The first gap of the optical superlattice cos 6x − 1.5 cos 8x + 1.5 cos 10x

An atom on the infinite line has H = −d²/dx² + V with V = cos 6x − 1.5 cos 8x + 1.5 cos 10x, of period π, in recoil units. Bound the gap between bands 1 and 2.

Bounds are rounded outwards (lower ones down, upper ones up). Percentages, and bounds on the gap for this V, come from the printed numbers.

V is even, so by Floquet theory gap n lies between the levels aₙ and bₙ that grow out of cos nx and sin nx. Here they are a₁ and b₁, of antiperiod π. Adding the amplitudes gives V ≥ v = −4.

a₁ is the lowest level among cos x, cos 3x, cos 5x, …, where
V cos x = 0.5 cos 5x − 0.25 cos 7x + 0.75 cos 11x
V cos 3x = 0.5 cos 3x − 0.75 cos 5x + 0.75 cos 7x + 0.5 cos 9x − 0.75 cos 11x + 0.75 cos 13x
V cos 5x = 0.5 cos x − 0.75 cos 3x + 0.75 cos 5x + 0.5 cos 11x − 0.75 cos 13x + 0.75 cos 15x
V cos 7x = −0.25 cos x + 0.75 cos 3x + 0.5 cos 13x − 0.75 cos 15x + 0.75 cos 17x
V cos 9x = 0.5 cos 3x + 0.5 cos 15x − 0.75 cos 17x + 0.75 cos 19x
Twice the mean of f(H − E)g, for f and g up to cos 9x, is the matrix

  [1 − E, 0, 0.5, −0.25, 0]
  [0, 9.5 − E, −0.75, 0.75, 0.5]
  [0.5, −0.75, 25.75 − E, 0, 0]
  [−0.25, 0.75, 0, 49 − E, 0]
  [0, 0.5, 0, 0, 81 − E]

At E = 0.9886 its pivots in Gaussian elimination (exact in sign) are 0.0114, 8.51, 2.77, −1.54 and 80.0. As one is negative, min–max gives a₁ < 0.9886. On the omitted waves H − E ≥ q² + v − E, where q ≥ 11 is the wave number. So the Schur complement is at least the matrix minus Σ uuᵀ/(q² + v − E), with u each wave's column of couplings. For the lower bound take E = 0.9838:

omitted | u | denominator
cos 11x | (0.75, −0.75, 0.5, 0, 0) | 121 − 4 − 0.9838 = 116.0162
cos 13x | (0, 0.75, −0.75, 0.5, 0) | 169 − 4 − 0.9838 = 164.0162
cos 15x | (0, 0, 0.75, −0.75, 0.5) | 225 − 4 − 0.9838 = 220.0162
cos 17x | (0, 0, 0, 0.75, −0.75) | 289 − 4 − 0.9838 = 284.0162
cos 19x | (0, 0, 0, 0, 0.75) | 361 − 4 − 0.9838 = 356.0162

The entries that change are
(1, 1): 0.0162 − 0.5625/116.0162 ≈ 0.01135154
(1, 2): 0 + 0.5625/116.0162 ≈ 0.00484846
(1, 3): 0.5 − 0.375/116.0162 ≈ 0.49676769
(2, 2): 8.5162 − 0.5625/116.0162 − 0.5625/164.0162 ≈ 8.50792200
(2, 3): −0.75 + 0.375/116.0162 + 0.5625/164.0162 ≈ −0.74333815
(2, 4): 0.75 − 0.375/164.0162 ≈ 0.74771364
(3, 3): 24.7662 − 0.25/116.0162 − 0.5625/164.0162 − 0.5625/220.0162 ≈ 24.75805896
(3, 4): 0 + 0.375/164.0162 + 0.5625/220.0162 ≈ 0.00484299
(3, 5): 0 − 0.375/220.0162 ≈ −0.00170442
(4, 4): 48.0162 − 0.25/164.0162 − 0.5625/220.0162 − 0.5625/284.0162 ≈ 48.01013861
(4, 5): 0 + 0.375/220.0162 + 0.5625/284.0162 ≈ 0.00368494
(5, 5): 80.0162 − 0.25/220.0162 − 0.5625/284.0162 − 0.5625/356.0162 ≈ 80.01150321

The pivots become 0.0114, 8.51, 2.91, 0.540 and 79.9. As none is negative, a₁ ≥ 0.9838.

b₁ is the lowest level among sin x, sin 3x, sin 5x, …, where
V sin x = −0.5 sin 5x + 1.25 sin 7x − 1.5 sin 9x + 0.75 sin 11x
V sin 3x = −0.5 sin 3x + 0.75 sin 5x − 0.75 sin 7x + 0.5 sin 9x − 0.75 sin 11x + 0.75 sin 13x
V sin 5x = −0.5 sin x + 0.75 sin 3x − 0.75 sin 5x + 0.5 sin 11x − 0.75 sin 13x + 0.75 sin 15x
V sin 7x = 1.25 sin x − 0.75 sin 3x + 0.5 sin 13x − 0.75 sin 15x + 0.75 sin 17x
V sin 9x = −1.5 sin x + 0.5 sin 3x + 0.5 sin 15x − 0.75 sin 17x + 0.75 sin 19x
Up to sin 9x the matrix is

  [1 − E, 0, −0.5, 1.25, −1.5]
  [0, 8.5 − E, 0.75, −0.75, 0.5]
  [−0.5, 0.75, 24.25 − E, 0, 0]
  [1.25, −0.75, 0, 49 − E, 0]
  [−1.5, 0.5, 0, 0, 81 − E]

At E = 0.9285 its pivots are 0.0715, 7.57, 19.8, 22.2 and −0.261. As one is negative, b₁ < 0.9285. For the lower bound take E = 0.9233:

omitted | u | denominator
sin 11x | (0.75, −0.75, 0.5, 0, 0) | 121 − 4 − 0.9233 = 116.0767
sin 13x | (0, 0.75, −0.75, 0.5, 0) | 169 − 4 − 0.9233 = 164.0767
sin 15x | (0, 0, 0.75, −0.75, 0.5) | 225 − 4 − 0.9233 = 220.0767
sin 17x | (0, 0, 0, 0.75, −0.75) | 289 − 4 − 0.9233 = 284.0767
sin 19x | (0, 0, 0, 0, 0.75) | 361 − 4 − 0.9233 = 356.0767

The entries that change are
(1, 1): 0.0767 − 0.5625/116.0767 ≈ 0.0718541
(1, 2): 0 + 0.5625/116.0767 ≈ 0.0048459
(1, 3): −0.5 − 0.375/116.0767 ≈ −0.5032306
(2, 2): 7.5767 − 0.5625/116.0767 − 0.5625/164.0767 ≈ 7.5684258
(2, 3): 0.75 + 0.375/116.0767 + 0.5625/164.0767 ≈ 0.7566589
(2, 4): −0.75 − 0.375/164.0767 ≈ −0.7522855
(3, 3): 23.3267 − 0.25/116.0767 − 0.5625/164.0767 − 0.5625/220.0767 ≈ 23.3185620
(3, 4): 0 + 0.375/164.0767 + 0.5625/220.0767 ≈ 0.0048414
(3, 5): 0 − 0.375/220.0767 ≈ −0.0017040
(4, 4): 48.0767 − 0.25/164.0767 − 0.5625/220.0767 − 0.5625/284.0767 ≈ 48.0706403
(4, 5): 0 + 0.375/220.0767 + 0.5625/284.0767 ≈ 0.0036841
(5, 5): 80.0767 − 0.25/220.0767 − 0.5625/284.0767 − 0.5625/356.0767 ≈ 80.0720042

The pivots become 0.0719, 7.57, 19.7, 22.3 and 0.131. As none is negative, b₁ ≥ 0.9233.

So 0.0553 ≤ a₁ − b₁ ≤ 0.0653. With other numbers of waves in each sector:

waves | b₁ | a₁ | uncertainty/gap | time
1 | [0.917, 1.001] | [0.981, 1.001] | 172% | 3 ms
2 | [0.917, 1.001] | [0.981, 1.001] | 172% | 2 ms
3 | [0.918, 0.990] | [0.9836, 0.9899] | 130% | 2 ms
4 | [0.921, 0.957] | [0.9838, 0.9886] | 67% | 2 ms
5 | [0.9233, 0.9285] | [0.9838, 0.9886] | 17% | 2 ms
6 | [0.923512, 0.923536] | [0.9839730, 0.9839764] | 0.045% | 2 ms
7 | [0.923512, 0.923529] | [0.9839731, 0.9839749] | 0.031% | 2 ms
8 | [0.9235131, 0.9235190] | [0.98397314, 0.98397326] | 0.010% | 2 ms
9 | [0.9235131, 0.9235143] | [0.98397314, 0.98397326] | 0.0022% | 3 ms
10 | [0.92351320, 0.92351327] | [0.98397314, 0.98397320] | 0.00022% | 2 ms

The gap therefore lies in [0.06045987, 0.06046000].

A band's Wannier function is centred on x = 0 if its two edges have the same parity, and on π/2 otherwise (Kohn, Zak). Certified with up to 24 waves, and rounded outwards:

band | bottom | top | centre
1 | a₀ ≥ −0.044 | b₁ ≤ 0.924 | π/2
2 | a₁ ≥ 0.983 | a₂ ≤ 3.923 | 0
3 | b₂ ≥ 3.954 | b₃ ≤ 8.439 | 0

Changing one amplitude:

amplitude of cos 10x | a₁ − b₁
−1.5 | [0.00217, 0.00218]
0 | [0.0312, 0.0313]
0.75 | [0.0458, 0.0459]
1.5 | [0.0604, 0.0605]
3 | [0.0898, 0.0899]
4.5 | [0.119, 0.120]